Casimir inequalities for a spin-(3/2, ½, 1) Heisenberg strip with three sites, one triangle and one pentagon per cell

Each cell n ∈ ℤ has spins aₙ, bₙ and cₙ of lengths 3/2, ½ and 1 (ħ = 1), and

H = Σₙ [aₙ·bₙ + bₙ·aₙ₊₁ + aₙ·cₙ + cₙ·aₙ₊₂ + bₙ·bₙ₊₁].

Bound the ground-state energy per cell, e, in exact rationals by adding angular momenta.

Bounds and percentage ranges are rounded outwards (lower ends down, upper ends up), but a fraction's decimal after ≈ is rounded to the nearest. The gap and percentages come from the printed bounds.

Averaged over n, let x = ⟨aₙ·bₙ + bₙ·aₙ₊₁⟩/2, y = ⟨aₙ·cₙ + cₙ·aₙ₊₂⟩/2 and z = ⟨bₙ·bₙ₊₁⟩, so that e = 2x + 2y + z. A block here is two groups of spins, with one coupling inside each and one between them. The pairs in a group of total length A add up to [A(A + 1) − Σs(s + 1)]/2, and groups of lengths A ≥ B have a scalar product in [−B(A + 1), AB]. A block's lowest level, averaged over its images under the lattice's symmetries, is a linear inequality on the means, and a linear program combines these.

Single bonds give x ≥ −5/4, y ≥ −5/2 and z ≥ −3/4, so e ≥ −5/2 − 5 − 3/4 = −33/4 = −8.25.

Blocks of three spins:
- b₁·(a₁ + a₂) ≥ −½×(3 + 1), so x ≥ −1 (the last optimum had −5/4).
- With b₁ + b₂ of length 0 or 1, 2 a₂·(b₁ + b₂) + 5 b₁·b₂ is at least 0 − 15/4 = −15/4 or −5 + 5/4 = −15/4, so 4x + 5z ≥ −15/4 (was −35/4).
- c₁·(a₁ + a₃) ≥ −1×(3 + 1), so y ≥ −2 (was −5/2).
Then e = (6/5)x + (1/5)(4x + 5z) + 2y ≥ −6/5 − 3/4 − 4 = −119/20 = −5.95. An optimal point is x = −1, y = −2, z = 1/20. Such blocks of four, five or six gain nothing in x, y and z alone.

Bring in the uncoupled p = ⟨bₙ·cₙ + cₙ·bₙ₊₁⟩/2, q = ⟨bₙ·cₙ₊₁ + cₙ·bₙ₊₂⟩/2 and r = ⟨cₙ·cₙ₊₂⟩, which must cancel in the end:
- With c₁ + b₂ + b₃ + c₃ of length 0, 1, 2 or 3, 2 a₃·(c₁ + b₂ + b₃ + c₃) + c₁·b₂ + c₁·b₃ + c₁·c₃ + b₂·b₃ + b₂·c₃ + b₃·c₃ is at least 0 − 11/4 = −11/4, −5 − 7/4 = −27/4, −9 + 1/4 = −35/4 or −12 + 13/4 = −35/4, so 4x + 4y + z + 2p + 2q + r ≥ −35/4.
- With b₁ + b₂ of length 0 or 1, −c₂·(b₁ + b₂) + b₁·b₂ is at least 0 − 3/4 = −3/4 or −1 + 1/4 = −3/4, so z − p − q ≥ −3/4.
- c₁·c₃ ≤ 1×1, so r ≤ 1.
Then e = (2/3)x + (1/3)(4x + 4y + z + 2p + 2q + r) + (2/3)y + (2/3)(z − p − q) − (1/3)r ≥ −2/3 − 35/12 − 4/3 − 1/2 − 1/3 = −23/4 = −5.75. An optimal point is x = −1, y = −2, z = 1/4, p = 1/2, q = 1/2, r = 1.

All two-group blocks of up to six among nine consecutive spins (ordered a₁, b₁, c₁, a₂, …), with 16 unknowns, stay at −23/4. The uncoupled p, q and r were picked with hindsight, by trying subsets of the means in this program's certificate.

From above, take products of blocks in which two groups at full length are coupled to their least total spin. The projection theorem gives the moments, and a bond between blocks has their product. Periods of 1, 2 and 3 cells were searched.
- Single spins, repeated every cell: point a₁ up and b₁, c₁ down. Then x = −3/4, y = −3/2 and z = 1/4, so e ≤ −17/4 = −4.25.
- Pairs: nothing lower was found.
- Up to five spins, repeated every three cells: couple c₁ + b₂ + b₃ + c₃ (spin 3) with a₃ to total spin 3/2, pointing down, so that, for example, ⟨b₂·a₃⟩ = −1, ⟨c₁·a₃⟩ = −2, ⟨bᶻ₂⟩ = −2/5, ⟨cᶻ₁⟩ = −4/5 and ⟨aᶻ₃⟩ = 9/10; couple a₂ + a₄ (spin 3) with c₂ to total spin 2, pointing up, so that, for example, ⟨a₂·c₂⟩ = −2, ⟨aᶻ₂⟩ = 4/3 and ⟨cᶻ₂⟩ = −2/3; point b₁ down. Then x = (−2×2/3 − 2×8/15 − 2×1)/6 = −11/15, y = (−2×16/15 − 4×2)/6 = −76/45 and z = (2×1/5 + 1/4)/3 = 13/60, so e ≤ −833/180 ≈ −4.6278.

Numerically, locally translation-invariant density matrices on 8 spins certify e ≥ −5.607 (1 s for the best cluster tried), and a matrix-product state of bond dimension 32 certifies e ≤ −5.333 (1 s). The gap between the rational bounds −23/4 and −833/180 is 1.12, about 21% of |e| ≈ 5.333. By the numerical bounds, the rational lower bound's own error is 12 to 38% of that gap.

The matrix-product state has x = −0.926, y = −1.846, z = 0.211, p = 0.428, q = 0.418 and r = 0.837 (uncertified). Its excess over −23/4, which includes its own error, is the sum of each inequality's slack times its multiplier:

inequality | slack | multiplier | product
x ≥ −1 | 0.074 | 2/3 | 0.049
4x + 4y + z + 2p + 2q + r ≥ −35/4 | 0.402 | 1/3 | 0.134
y ≥ −2 | 0.154 | 2/3 | 0.103
z − p − q ≥ −3/4 | 0.115 | 2/3 | 0.077
r ≤ 1 | 0.163 | 1/3 | 0.054

These products, from the rounded means, add up to 0.417.

With coupling J on the z bonds, e = 2x + 2y + Jz. Keep to coupled pairs. Other blocks then matter too:
- b₂·(b₁ + b₃) ≥ −½×(1 + 1), so z ≥ −1/2.

J | optimal x, y, z | e ≥
0 to 5/2 | −1, −2, 1/20 | −6 + (1/20)J
5/2 to 4 | −5/16, −2, −1/2 | −37/8 − (1/2)J